Raising a lower bound with batches of operators: one B=C bond and one empty orbital of the molecule B=C with its B–C bond stretched to 2.35 Å

The molecule CH₃B (SMILES B=C), with its B–C bond stretched from 1.38 to 2.35 Å. It lies in the yz plane. We keep 4 electrons in 5 atom-centred combinations of RHF/6-31G* orbitals, and freeze the other 10. They are 1 = sp(B→C), 2 = sp(C→B), 3 = px(B), 4 = px(C), 5 = py(B).

Let a_p and b_p remove an up and a down electron from orbital p, and E_pq = a_p†a_q + b_p†b_q. Then H = Σ h_pq E_pq + ½ Σ (pq|rs) (E_pq E_rs − δ_qr E_ps) is defined by these rounded integrals, with h_pq = h_qp and (pq|rs) = (qp|rs) = (rs|pq). Any others are set to zero. That can drop small repulsion integrals, apart from their mean field, which we add to h. With that and the rounding, this H is only a model of the active space. Energies are in millihartree.
h11 = −1423, h22 = −1496, h33 = −1133, h44 = −1322, h55 = −1136, h12 = −145, h34 = −16
(11|11) = 562, (11|22) = 326, (11|33) = 448, (11|44) = 265, (11|55) = 454, (22|22) = 680, (22|33) = 247, (22|44) = 529, (22|55) = 245, (33|33) = 467, (33|44) = 212, (33|55) = 425, (44|44) = 542, (44|55) = 208, (55|55) = 482
(12|12) = 8, (13|13) = 72, (14|14) = 2, (15|15) = 72, (24|24) = 40, (34|34) = 3, (35|35) = 25
(11|34) = −7, (22|12) = −18, (22|34) = −9, (33|12) = −2, (33|34) = −11, (44|12) = −17, (44|34) = −9, (55|12) = −2, (55|34) = −10
(12|34) = 3, (13|14) = 2, (13|23) = 3, (13|24) = 9, (14|24) = 2, (15|25) = 2

E₀ is the lowest energy of this finite-basis H for 4 electrons with total spin 0. ⟨H⟩ is linear in the moments γ_pq = ⟨E_pq⟩ and Γ(pq|rs) = ⟨E_pq E_rs⟩ − δ_qr γ_ps, the spin-free one- and two-electron reduced density matrices (RDMs). As H is real, we can take the state to be real, with γ_pq = γ_qp and Γ(pq|rs) = Γ(rs|pq) = Γ(qp|sr). Minimizing ⟨H⟩ over all values of the moments that meet a chosen set of necessary conditions is a semidefinite program, and gives a lower bound (the variational 2-RDM method, or bootstrap).

Our operators are the excitations E_pq, the triplet excitations M_pq = √6 b_p†a_q, the singlet pairs S_pq = b_q a_p + b_p a_q, the triplet pairs T_pq = √6 a_q a_p, the hole pairs S† and T†, and c_p = √2 a_p and c†. The square roots only clear fractions. Averaging a state over all directions of its spin leaves γ and Γ unchanged, so we always do so, for trial states too. Then γ and Γ determine the averages of our operators' products.

The N-representability conditions that we impose are:
- Sum rules, two for the number of electrons and one for the total spin: Σ γ_pp = 4, Σ_r Γ(pq|rr) = 3γ_pq and Σ_r Γ(pr|rq) = 0.
- Box bounds: 0 ≤ γ_pp ≤ 2, 0 ≤ Γ(pp|qq) ≤ 4, and any other γ is within ±1 and Γ within ±2.
- ⟨A†A⟩ ≥ 0 for each single operator A above.
- The square O†O has ⟨O†O⟩ ≥ 0 for every real combination O of the operators in a chosen basis, so that their moment matrix ⟨A†B⟩ is positive semidefinite. It has a block for each type of operator, and the constant 1 counts as type E. Complete blocks give the P (S, T), Q (S†, T†) and G (E, M) conditions.

This H is small enough to diagonalize, so we do that first. To make a trial state, we take the main kets of the exact lowest state, and optimize and round their amplitudes. This trial state, which we don't normalize, gives an upper bound. In its kets, pq creates the singlet pair a_p†b_q† + a_q†b_p†, and pp creates a_p†b_p†.
ψ = 50|12 34⟩ + 32|11 34⟩ + 28|11 44⟩ + 26|22 34⟩ + 19|12 44⟩ + 12|13 24⟩ + 10|12 33⟩ + 10|22 33⟩ + 7|22 44⟩ + 4|11 33⟩ − 4|44 55⟩ − 3|34 55⟩
Its energy is U ≈ −3674.328. The orbitals hold 1.10, 0.90, 0.91, 1.09 and 0.01 electrons, each rounded separately. By the gap we mean U minus the lower bound, and by a gain or loss a rise or fall of the lower bound. We also solve with complete blocks beforehand, and use that bound and E₀ to judge our progress and decide when to stop.

We start from 47 operators, and add 6 by a quick search that, after each solve, takes the candidate with the highest estimated gain per operator. That gives this basis:
Complete blocks: c, c†
Block E: all but E14, E15, E23, E24, E25, E32, E45, E51, E52 and E54
Block M: M11, M12, M21, M22, M33, M35, M44, M53, M55
Block S: S11, S12, S22, S33, S35, S44, S55
Block S†: S11†, S12†, S22†, S33†, S35†, S44†, S55†
Block T: T12, T35
Block T†: T12†, T35†
The bound is then −3716.9.

For a large molecule, one solve for each operator is too slow, so here we add batches of up to 4. A candidate is an operator or small group that would give its block a negative eigenvalue at the minimizer, and its square is that of the lowest eigenvector. In each round we shortlist up to 80 candidates, by cheap estimates that use ψ. Choices are made before rounding, and ties or very near ties are broken arbitrarily. Gains, losses and computed bounds follow from the rounded gaps, so a very small gain or loss shows as zero. Moments, matrix entries, weights and other diagnostics are each rounded from unrounded values, so they can disagree in the last digits, or show as zero when small. Numbers are computed in floating point unless they are called proved. Proved bounds are rounded outwards, and the windows between them come from the printed numbers. By the minimizer we mean the optimal moments, taken near their analytic centre if they aren't unique.

If a square averages to −v at the minimizer, forcing it up to zero should raise the bound by about kv²/2, where k is its stiffness. A new operator often gains more than that, since it allows other squares too. One extra solve gives the stiffness of every square: 1/k = gᵀ(∇²Φ)⁻¹g, where g is the gradient of that average with respect to the independent moments, and Φ = −μ Σ log det is the interior-point solver's barrier, summed over the blocks and scalar inequalities, at the central path's point with μ = gap/200.

Candidates can overlap, if they push the minimizer the same way. With C_ij = g_iᵀ(∇²Φ)⁻¹g_j, the overlap of two is C_ij/√(C_ii C_jj), and a batch's joint estimate is the maximum of w·v − wᵀCw/2 over weights w ≥ 0. We fill batches in several ways: by violation per operator, by estimate per operator, by whatever adds most to the joint estimate per operator, and by estimate within each of the two most promising blocks, if that gives a full batch that is new. To offset the factors √6, we divide the violations in blocks M, T and T† by 3 before comparing them. We then solve again for each batch and keep the best. The gains of single candidates and pairs are shown only for comparison, and the pairs are mostly those with the lowest and highest overlaps.

The dual solution is a certificate: it writes ⟨H⟩ as the bound plus nonnegative terms, such as weighted squares. A term's slack is its value in ψ, so the slacks add up to the gap and show where the bound, or ψ, falls short. In a tight certificate, an operator's square can therefore have a large weight only if the operator nearly annihilates ψ. A certificate's split into squares isn't unique, so squares that we quote in different places can come from different splits.

Round 1. The gap is 42.6.
Slack in each block or other part of the certificate, leaving out any that rounds to zero: box bounds 0.1, single operators 2.0, E 23.8, M 7.4, S 5.3, S† 3.5, T 0.1, T† 0.4.
Terms with most slack, taking at most one from each block: the square of E44 + 0.57 E22 + 0.32 E34 − 1.81 + … with weight 67 has 7; the square of M11 + 0.92 M22 + 0.31 M12 + 0.31 M21 + … with weight 18 has 5.
The off-diagonal moments that lower the minimizer's energy most, relative to ψ, are Γ(15|15) = −0.15 (−0.05 in ψ; coefficient 72 in ⟨H⟩, counting every term with this moment), Γ(13|31) = −0.78 (−0.68 in ψ; coefficient 72 in ⟨H⟩) and Γ(24|42) = −0.83 (−0.67 in ψ; coefficient 40 in ⟨H⟩).
The candidates in any of the batches:
add | lowest eigenvector of the enlarged matrix | eigenvalue −v | eigenvector's square in ψ | k | kv²/2 | gain
E14 | 0.7 E13 + 0.5 E31 + 0.4 E42 − 0.2 E14 + … | −0.052 | 0.12 | 390 | 0.5 | 1.5
E23 | 0.9 E13 + 0.3 E23 + 0.3 E31 + … | −0.11 | 0.065 | 200 | 1.2 | 2.5
E24 | 0.7 E13 + 0.5 E24 + 0.4 E42 − 0.3 E41 + … | −0.10 | 0.057 | 180 | 0.9 | 3.6
E32 | 0.8 E31 − 0.4 E32 + 0.4 E41 + 0.2 E42 + … | −0.21 | 0.047 | 1.0 | <0.1 | 0.1
M43 | 0.7 M43 − 0.4 M44 + 0.4 M22 + 0.3 M12 + … | −1.0 | 0.15 | 0.15 | 0.1 | 5.8
S23, S24 | 0.9 S24 − 0.5 S23 | −0.42 | 0.13 | 0.27 | <0.1 | 0.0
S34 | 0.6 S33 + 0.5 S44 + 0.4 S11 − 0.3 S34 + … | −0.16 | 0.024 | 1.8 | <0.1 | 0.4
S45 | 0.8 S35 − 0.6 S45 | −0.28 | 0.001 | 0.22 | <0.1 | 0.0
S34† | 0.7 S44† + 0.5 S34† + 0.5 S33† − 0.2 S11† + … | −0.53 | 0.039 | 1.0 | 0.1 | 4.1
Some pairs of them:
one | other | overlap | gain from both
E23 | S34† | 0.15 | 6.3
E32 | M43 | 0.98 | 7.2
E32 | S23, S24 | 0.37 | 2.6
S23, S24 | S45 | −0.98 | 2.5
The batches:
filled by | candidates | sum of estimates | joint estimate | gain
most violated | S34†; M43; S45; E32 | 0.2 | 0.2 | 9.1
highest estimates | E23; E24; E14; S34† | 2.7 | 2.5 | 13.2
best joint estimate | E23; E24; E14; M43 | 2.7 | 2.6 | 20.7
block E only | E23; E24; E14; E32 | 2.6 | 2.5 | 11.8
block S only | S34; S23, S24; S45 | 0.0 | 1.9 | 4.5
We keep E14, E23, E24 and M43.

Round 2. The gap is 21.91.
Terms with most slack: the square of E13 − 0.41 E42 + 0.32 E41 + 0.25 E31 + … with weight 35 has 4.0; the square of M11 + 0.68 M22 − 0.53 M43 + 0.42 M44 + … with weight 25 has 3.8; the square of S33 + 0.95 S11 + 0.92 S55 − 0.47 S12 + … with weight 8.2 has 2.3.
Off the diagonal, the energy is lowered most by Γ(15|51) = −0.16 (0.00 in ψ; coefficient 72 in ⟨H⟩), Γ(13|13) = −0.10 (0.00 in ψ; coefficient 72 in ⟨H⟩) and Γ(15|15) = −0.12 (−0.05 in ψ; coefficient 72 in ⟨H⟩).
The candidates in any of the batches:
add | eigenvector | −v | in ψ | k | kv²/2 | gain
E15, E25 | 0.8 E15 + 0.6 E25 | −0.16 | 0.005 | 330 | 4.2 | 3.50
E15, E25, E51 | 0.8 E15 + 0.6 E25 + 0.2 E51 | −0.19 | 0.010 | 390 | 7.0 | 4.91
E32 | 0.6 E31 − 0.5 E32 − 0.5 E42 + 0.4 E41 + … | −0.17 | 0.041 | 220 | 3.2 | 3.26
M31, M32, M41, M42 | 0.6 M32 − 0.6 M41 − 0.4 M31 + 0.3 M42 | −0.49 | 0.067 | 54 | 6.5 | 3.27
M34 | 0.8 M43 − 0.4 M34 + 0.3 M33 − 0.2 M44 + … | −0.28 | 0.064 | 23 | 0.90 | 1.15
S34 | 0.7 S33 + 0.5 S44 − 0.5 S34 − 0.1 S22 + … | −0.29 | 0.013 | 3.6 | 0.15 | 2.14
S34† | 0.9 S44† + 0.4 S34† + 0.3 S33† + 0.1 S22† + … | −0.13 | 0.017 | 69 | 0.58 | 0.79
Some pairs of them:
one | other | overlap | gain from both
E15, E25 | E32 | 0.49 | 4.80
E32 | S34† | −0.30 | 4.97
M34 | S34† | 0.81 | 1.27
The batches:
filled by | candidates | sum of estimates | joint estimate | gain
most violated | S34; E32; S34†; M34 | 4.83 | 5.0 | 6.16
highest estimates | E32; E15, E25, E51 | 10.2 | 7.2 | 6.39
best joint estimate | E32; S34†; E15, E25 | 7.98 | 7.0 | 7.01
block M only | M31, M32, M41, M42 | 6.5 | 6.6 | 3.27
We keep E15, E25, E32 and S34†. To see why E31 and E32 go together, note that E31|11 34⟩ = E32|12 34⟩. These kets have amplitudes 32 and 50 in ψ, so they cancel in E31 − 0.64 E32. Its square averages to 0.090 in ψ, against 0.42 for E31 alone. The new certificate has E32 in the square of E13 + 0.48 E24 − 0.38 E42 + 0.32 E31 − 0.23 E32 + …, with weight 39.

Round 3. The gap is 14.90.
Terms with most slack: the square of E22 + 0.8 E44 − 0.32 E21 − 1.62 + … with weight 278 has 2.8; the square of S12† + 0.81 S11† + 0.68 S22† + 0.19 S55† + … with weight 20 has 2.2; the square of M43 − 0.91 M22 − 0.72 M12 − 0.39 M11 + … with weight 10 has 1.6.
The candidates in any of the batches:
add | eigenvector | −v | in ψ | k | kv²/2 | gain
E51 | 0.7 E15 + 0.6 E25 + 0.2 E51 | −0.047 | 0.025 | 1700 | 1.9 | 1.70
E52 | 0.8 E15 + 0.5 E25 + 0.2 E52 | −0.042 | 0.024 | 1600 | 1.4 | 1.51
M34 | 0.7 M43 − 0.4 M12 + 0.3 M11 − 0.3 M34 + … | −0.075 | 0.041 | 91 | 0.26 | 0.55
S34 | 0.6 S55 + 0.5 S33 − 0.4 S34 + 0.4 S44 + … | −0.15 | 0.052 | 8.1 | 0.09 | 0.49
S13†, S14†, S23†, S24† | 0.6 S24† + 0.6 S13† + 0.4 S14† + 0.3 S23† | −0.12 | 0.009 | 100 | 0.72 | 1.45
T34 | 0.8 T12 + 0.6 T34 | −0.040 | 0.064 | 370 | 0.30 | 0.37
T45 | 0.7 T35 − 0.7 T45 | −0.065 | 0.0022 | 63 | 0.13 | 0.23
Some pairs of them:
one | other | overlap | gain from both
E51 | E52 | 0.86 | 1.74
E51 | M34 | 0.24 | 2.03
S34 | T34 | −0.19 | 1.31
S34 | T45 | 0.05 | 0.63
The batches:
filled by | candidates | sum of estimates | joint estimate | gain
most violated | S34; E51; E52; M34 | 3.65 | 2.0 | 2.28
highest estimates | E51; E52; T34; M34 | 3.86 | 2.0 | 2.26
best joint estimate | E51; T45; T34; S34 | 2.42 | 2.3 | 2.85
block S† only | S13†, S14†, S23†, S24† | 0.72 | 0.77 | 1.45
We keep E51, S34, T34 and T45.

Round 4. The gap is 12.05.
The candidates in any of the batches:
add | eigenvector | −v | in ψ | k | kv²/2 | gain
M34 | 0.6 M12 − 0.5 M43 − 0.4 M11 + 0.2 M34 + … | −0.016 | 0.014 | 200 | 0.03 | 0.05
S13, S14, S24 | 0.7 S24 + 0.5 S13 − 0.5 S14 | −0.10 | 0.062 | 210 | 1.1 | 1.61
S45 | S35 − 0.2 S45 | −0.0079 | 0.00070 | 920 | 0.03 | 0.14
S13†, S14†, S23†, S24† | 0.6 S13† + 0.6 S24† + 0.3 S14† + 0.3 S23† | −0.18 | 0.010 | 71 | 1.2 | 1.22
Some pairs of them:
one | other | overlap | gain from both
M34 | S13, S14, S24 | −0.13 | 1.62
M34 | S45 | −0.04 | 0.26
S13, S14, S24 | S13†, S14†, S23†, S24† | 0.58 | 1.86
S45 | S13†, S14†, S23†, S24† | 0.12 | 1.36
The batches:
filled by | candidates | sum of estimates | joint estimate | gain
most violated | S13†, S14†, S23†, S24† | 1.2 | 1.1 | 1.22
highest estimates | S13, S14, S24; S45 | 1.13 | 1.2 | 1.70
best joint estimate | S13, S14, S24; M34 | 1.13 | 1.2 | 1.62
We keep S13, S14, S24 and S45. Note that S24|22 34⟩ = S14|12 34⟩. These kets have amplitudes 26 and 50 in ψ, so they cancel in S24 − 0.52 S14. Its square averages to 0.023 in ψ, against 0.26 for S24 alone. The new certificate has S14 in the square of S24 − 0.63 S14 + 0.39 S13, with weight 23, and its cross terms with S14 supply −30 of the coefficient −34 of Γ(12|44) in ⟨H⟩.

With 16 operators added, the bound is −3684.68 and the gap is 10.35. We stop here, because little is left to gain in this way.

Gains from completing one block: E → 0.01; M → 0.54; S → 0.98; S† → 0.34; T → 0.04; T† → 0.00.
Completing every block, which gives all of P, Q and G, would leave a gap of 9.08. Adding the T1 and T2 conditions as well, ⟨O†O + OO†⟩ ≥ 0 for every cubic O, would leave 1.697.

Call an orbital full if it holds over 1.5 electrons in ψ, empty if under 0.5, and otherwise half-full. This is what the bound loses when a whole class of operators is taken out of the basis, leaving aside the constant and any linear operators:
block | takes electrons from | puts them into | operators | loss
E | half-full | half-full | 16 | 369
E | empty | half-full | 3 | 2.33
E | half-full | empty | 2 | 1.30
E | empty | empty | 1 | 0.00
M | half-full | half-full | 7 | 4.18
M | empty | half-full | 1 | 0.00
M | half-full | empty | 1 | 0.00
M | empty | empty | 1 | 0.00
S | half-full, half-full | – | 9 | 27.2
S | empty, half-full | – | 2 | 0.09
S | empty, empty | – | 1 | 23.6
S† | – | half-full, half-full | 6 | 2.74
S† | – | empty, half-full | 1 | 0.00
S† | – | empty, empty | 1 | 1.19
T | half-full, half-full | – | 2 | 0.26
T | empty, half-full | – | 2 | 0.18
T† | – | half-full, half-full | 1 | 0.00
T† | – | empty, half-full | 1 | 0.00

The sum-of-squares certificate for the conditions that we chose, rounded to rational numbers and verified in exact arithmetic, proves E₀ ≥ −3684.68. These are some of its main squares:
weight | operator | slack
243 | E22 + 0.77 E44 + 0.33 E12 − 1.56 + … | 1.6
65 | E13 + 0.37 E23 + 0.3 E24 + 0.29 E31 + … | 0.8
56 | E24 + 0.6 E14 − 0.36 E23 − 0.11 E31 + … | 1.8
20 | S22 − 0.74 S12 + 0.25 S11 + 0.18 S44 + … | 0.2
16 | S12† + 0.89 S11† + 0.66 S22† + 0.23 S44† + … | 0.7
7.8 | M43 − 0.82 M22 + 0.67 M21 − 0.26 M11 + … | 0.4
Note that E13|22 34⟩ = −E23|12 34⟩. These kets have amplitudes 26 and 50 in ψ, so they cancel in E13 + 0.52 E23. Its square averages to 0.033 in ψ, against 0.23 for E13 alone.
Note that E24|11 34⟩ = −E14|12 34⟩. These kets have amplitudes 32 and 50 in ψ, so they cancel in E24 + 0.64 E14. Its square averages to 0.10 in ψ, against 0.43 for E24 alone.
The operator S22 − 0.9 S12 takes an electron from the antibonding combination of sp(C→B) and sp(B→C), φ2 − 0.9φ1 (where φ_p is orbital p), which holds only 0.12 electrons. So its square averages to only 0.14 in ψ, against 0.45 for S22 alone.

With the trial state, we have proved −3684.68 ≤ E₀ ≤ −3674.32, a window of 10.36. Our earlier diagonalization gave E₀ ≈ −3675.26, so the lower bound is off by 9.42 and the upper by 0.94.